Quantum free energy of three quartic wells in a row at T = 1/2

With ħ and Boltzmann's constant 1, H = (p_x² + p_y² + p_z²)/2 + V on the whole of space, and V = −(1/2)xy − (1/2)yz + (1/4)x⁴ + (1/4)y⁴ + (1/4)z⁴. Bound F = −T ln Z, where Z = tr e^(−H/T).

Bounds are rounded outwards (lower ones down, upper ones up), and the gaps between them come from the printed numbers, unless stated otherwise.

Take a Gaussian state centred at 0 with covariances [8/15, 2/15, 1/15; 2/15, 8/15, 2/15; 1/15, 2/15, 8/15] in position and [8/11, −1/11, 0; −1/11, 8/11, −1/11; 0, −1/11, 8/11] in momentum. By Wick, ⟨x⁴⟩ = 64/75, ⟨y⁴⟩ = 64/75, ⟨z⁴⟩ = 64/75, ⟨xy⟩ = 2/15 and ⟨yz⟩ = 2/15, so ⟨H⟩ = 12/11 + 16/75 + 16/75 + 16/75 − 1/15 − 1/15 = 1318/825. The covariances' product has eigenvalues (n + ½)² = (64 − 8√2)/165, 56/165, (64 + 8√2)/165, and those Bose occupations give the entropy S = Σ[(n + 1)ln(n + 1) − n ln n] ≈ 1.0325. Any state has ⟨H⟩ − TS ≥ F (Gibbs–Bogoliubov), so F ≤ 1.0814.

Oscillator states |n,m,l⟩ of frequencies 5/4, 5/4 and 5/4 have ⟨H⟩ = (6/25)n² + (6/25)m² + (6/25)l² + (173/200)n + (173/200)m + (173/200)l + 519/400, whose lowest values are 1.298, 2.403, 2.403, 2.403, 3.508, 3.508, 3.508. By Peierls's inequality their Boltzmann factors sum to at most Z, so all those with n, m, l ≤ 9 together give F ≤ 1.1351.

From below, V = (4/9)x² − (1/2)xy + (5/9)y² − (1/2)yz + (4/9)z² − 19/27 + P with P = (1/4)(x² − 8/9)² + (1/4)(y² − 10/9)² + (1/4)(z² − 8/9)² ≥ 0. Dropping P lowers every level, and leaves a harmonic well with floor −19/27, Hessian [8/9, −1/2, 0; −1/2, 10/9, −1/2; 0, −1/2, 8/9] and ω² = (18 − √166)/18, 8/9, (18 + √166)/18. The floor plus Σ T ln(2 sinh(ω/2T)), about −0.7037 + 0.0555 + 0.3891 + 0.6171, gives F ≥ 0.3580.

Another split, picked for its gap in a larger basis, is V = (5/4)x² − (1/2)xy + (5/4)y² − (1/2)yz + (5/4)z² − 75/16 + P with P = (1/4)(x² − 5/2)² + (1/4)(y² − 5/2)² + (1/4)(z² − 5/2)². Now keep P, and let Π project on the harmonic well's states of few quanta. The levels of ΠHΠ bound F from above. Replacing P by the smaller PΠ(ΠPΠ)⁻¹ΠP (Bazley–Fox) bounds it from below, and changes only finitely many harmonic levels, so the rest sum exactly. Gaps are relative to the estimated mean energy above V's minimum, Δ ≈ 1.95.
quanta | states | F ≥ | F ≤ | gap/Δ | time
1 | 4 | −0.303 | 1.214 | 78% | 0.01 s
2 | 10 | 0.608 | 1.077 | 24% | 0.01 s
3 | 20 | 0.948 | 1.038 | 4.6% | 0.02 s
4 | 35 | 0.998 | 1.024 | 1.3% | 0.04 s
6 | 84 | 1.0110 | 1.0136 | 0.13% | 0.1 s
8 | 165 | 1.01193 | 1.01233 | 0.021% | 0.3 s
11 | 364 | 1.012071 | 1.012093 | 0.0011% | 1 s
14 | 680 | 1.0120775 | 1.0120790 | 7.7×10⁻⁵% | 4 s
With 35 states the first levels lie in [1.209, 1.213], [1.92, 1.98], [2.29, 2.34], [2.58, 2.63], [2.83, 2.92], [3.19, 3.28], [3.45, 3.53]. With the first split, 84 states would leave an unrounded gap of 2.1% of Δ. That split's harmonic bound beats the first row's lower bound.

These are the bounds on F over a range of temperatures, with each simple method's parameters chosen anew.
T | harmonic: F ≥ | 680 states | Gaussian: F ≤ | Peierls: F ≤
1 | −0.876 | [0.081, 0.082] | 0.229 | 0.259
1/2 | 0.358 | [1.012, 1.013] | 1.082 | 1.136
1/4 | 0.670 | [1.194, 1.195] | 1.237 | 1.283
1/8 | 0.730 | [1.210, 1.211] | 1.247 | 1.289